A ground-state bootstrap for a spin-½ chain with YXY, XX, XZ and YY terms

Each site n ∈ ℤ has a spin ½, with Pauli matrices Xₙ, Yₙ, Zₙ, and

H = Σₙ [−YₙXₙ₊₁Yₙ₊₂ + 0.25 XₙXₙ₊₁ + XₙZₙ₊₁ + 0.5 YₙYₙ₊₁].

Without a trial state, bound ⟨YₙYₙ₊₁⟩ and the energy per site, e, in every translation-invariant ground state.

Bounds are rounded outwards (lower ones down, upper ones up). Widths and percentages come from the printed bounds.

A ground state is stationary and no local operator A can lower its energy, so ⟨[H, A]⟩ = 0 and ⟨A†[H, A]⟩ ≥ 0. Here

[H, Xₙ] = 2i(Xₙ₋₁Yₙ − 0.5Yₙ₋₁Zₙ − 0.5ZₙYₙ₊₁ + Yₙ₋₂Xₙ₋₁Zₙ + ZₙXₙ₊₁Yₙ₊₂),
[H, Yₙ] = 2i(−Xₙ₋₁Xₙ + 0.25Xₙ₋₁Zₙ + 0.25ZₙXₙ₊₁ + ZₙZₙ₊₁ − Yₙ₋₁ZₙYₙ₊₁),
[H, Zₙ] = 2i(−0.25Xₙ₋₁Yₙ + 0.5Yₙ₋₁Xₙ + 0.5XₙYₙ₊₁ − 0.25YₙXₙ₊₁ − YₙZₙ₊₁ − Yₙ₋₂Xₙ₋₁Xₙ + Yₙ₋₁YₙYₙ₊₁ − XₙXₙ₊₁Yₙ₊₂).

A semidefinite program over locally translation-invariant density matrices on four spins gives only ⟨YₙYₙ₊₁⟩ ≥ −1. Each line adds one equation, or the real part of one inequality, rescaled and with its strings translated to the origin. It was picked for its gain and brevity, from up to 12 violated ones tried at that step. Its value at the previous optimum and the program's new bound follow.
- A = Z₁Y₂: ⟨2X₁ + 4Y₁Y₂ − X₁Y₂Y₃ + 2Y₁X₂Y₃ + Z₁Z₂X₃ + 4Z₁Z₂Z₃ − 4Y₁X₂X₃Y₄⟩ = 0 (was −4.00), and now ⟨YₙYₙ₊₁⟩ ≥ −0.859.
- A = Y₁ − Y₂ − iZ₁Z₂: ⟨3X₁X₂ + 12X₁Z₂ − 2Y₁Y₂ − 4Z₁X₂ + Z₁Z₂ + X₁Z₃ − Z₁X₃ − 4Z₁Z₃ − 8Y₁X₂Y₃⟩ ≤ −4 (was 1.52), and now ⟨YₙYₙ₊₁⟩ ≥ −0.795.
- A = X₁Y₂: ⟨4X₁ + Z₁ − 4X₁Y₂Y₃ − X₁Z₂X₃ − 4X₁Z₂Z₃ + 2Y₁Z₂Y₃ − 4Y₁X₂Z₃Y₄⟩ = 0 (was 1.86), and now ⟨YₙYₙ₊₁⟩ ≥ −0.775.
- A = Y₁Z₂: ⟨2X₁ + 4Z₁ + 4Y₁Y₂ − 4X₁X₂Z₃ + X₁Z₂Z₃ + 2Y₁X₂Y₃ − Y₁Y₂X₃ − 4Y₁Y₂Z₃ − 4Y₁X₂X₃Y₄⟩ = 0 (was −2.69), and now ⟨YₙYₙ₊₁⟩ ≥ −0.730.

Starting afresh from ⟨YₙYₙ₊₁⟩ ≤ 1:
- A = Z₁ + 2X₂ − iX₁Y₂: ⟨2X₁X₂ + 20X₁Z₂ + 20Y₁Y₂ + 8Z₁X₂ − Z₁Z₂ + 2Y₁Y₃ − 24Y₁X₂Y₃ + 8Y₁Y₂Z₃ − 4Y₁X₂Y₄⟩ ≤ −10 (was 22.00), and now ⟨YₙYₙ₊₁⟩ ≤ 0.653.
- A = Z₁Y₂: ⟨2X₁ + 4Y₁Y₂ − X₁Y₂Y₃ + 2Y₁X₂Y₃ + Z₁Z₂X₃ + 4Z₁Z₂Z₃ − 4Y₁X₂X₃Y₄⟩ = 0 (was 2.41), and now ⟨YₙYₙ₊₁⟩ ≤ 0.523.
- A = Y₁: ⟨4X₁X₂ − X₁Z₂ − Z₁X₂ − 4Z₁Z₂ + 4Y₁Z₂Y₃⟩ = 0 (was 0.98), and now ⟨YₙYₙ₊₁⟩ ≤ 0.521.
- A = Y₁Z₂: ⟨2X₁ + 4Z₁ + 4Y₁Y₂ − 4X₁X₂Z₃ + X₁Z₂Z₃ + 2Y₁X₂Y₃ − Y₁Y₂X₃ − 4Y₁Y₂Z₃ − 4Y₁X₂X₃Y₄⟩ = 0 (was 0.60), and now ⟨YₙYₙ₊₁⟩ ≤ 0.512.

Starting afresh from e ≤ 1.327:
- A = Z₁ + iY₁Z₂: ⟨2X₁X₂ + 8X₁Z₂ + 4Y₁Y₂ + 2Z₁X₂ + X₁Z₃ − 10Y₁X₂Y₃ + 4Z₁Y₂Y₃⟩ ≤ −4 (was 14.19), and now e ≤ 0.005.
- A = 2Y₁ − iY₁Y₂ − 2iZ₁Z₂: ⟨5X₁X₂ + 37X₁Z₂ + 8Y₁Y₂ − Z₁X₂ − 4Z₁Z₂ − 4X₁X₃ − 4X₁Z₃ − 28Y₁X₂Y₃ + 4Y₁Z₂Y₃⟩ ≤ −16 (was 8.60), and now e ≤ −0.200.
- A = 2Z₁X₂ + iZ₁Y₂: ⟨5X₁X₂ + 2X₁Z₂ + 10Y₁Y₂ − 2X₁X₂Z₃ − 28Y₁X₂Y₃ − 4Y₁Y₂Z₃ + 8Y₁X₂Y₃Z₄⟩ ≤ 0 (was 9.97), and now e ≤ −0.247.

The state may be averaged over complex conjugation and over the Pauli strings that commute with H, which settles many equations. With the remaining ones that fit the window (for single strings A within it), and the inequalities of all A on k adjacent spins, the bounds are as follows. Widths are those of e, relative to the estimate |e| ≈ 1.23929 from the trial state below.

spins | k | equations | ⟨YₙYₙ₊₁⟩ | e | width / |e| | time
3 | 1 | 1 | −0.967 to 0.851 | −1.504 to 0.104 | 130% | 0.07 s
4 | 2 | 6 | −0.641 to 0.407 | −1.318 to −0.511 | 65% | 0.1 s
5 | 3 | 28 | −0.507 to 0.095 | −1.291 to −0.828 | 37% | 2 s
6 | 3 | 120 | −0.472 to 0.041 | −1.291 to −0.861 | 35% | 26 s

A matrix-product state of bond dimension 32 has ⟨YₙYₙ₊₁⟩ = −0.2853 and proves e ≤ −1.23929. On five spins:

conditions | ⟨YₙYₙ₊₁⟩
equations only | −0.607 to 0.733
equations, k = 1 | −0.607 to 0.531
equations, k = 2 | −0.577 to 0.326
equations, k = 3 | −0.507 to 0.095
e ≤ −1.23929 only | −0.581 to −0.091
equations, k = 3, e ≤ −1.23929 | −0.437 to −0.203

On five spins positivity alone gives e ≥ −1.291, and commutators add nothing to these digits. Without a trial state, the best bounds are −0.472 ≤ ⟨YₙYₙ₊₁⟩ ≤ 0.041 and −1.291 ≤ e ≤ −0.861. They come from the first table's row for six spins. The programs' certificates are not printed.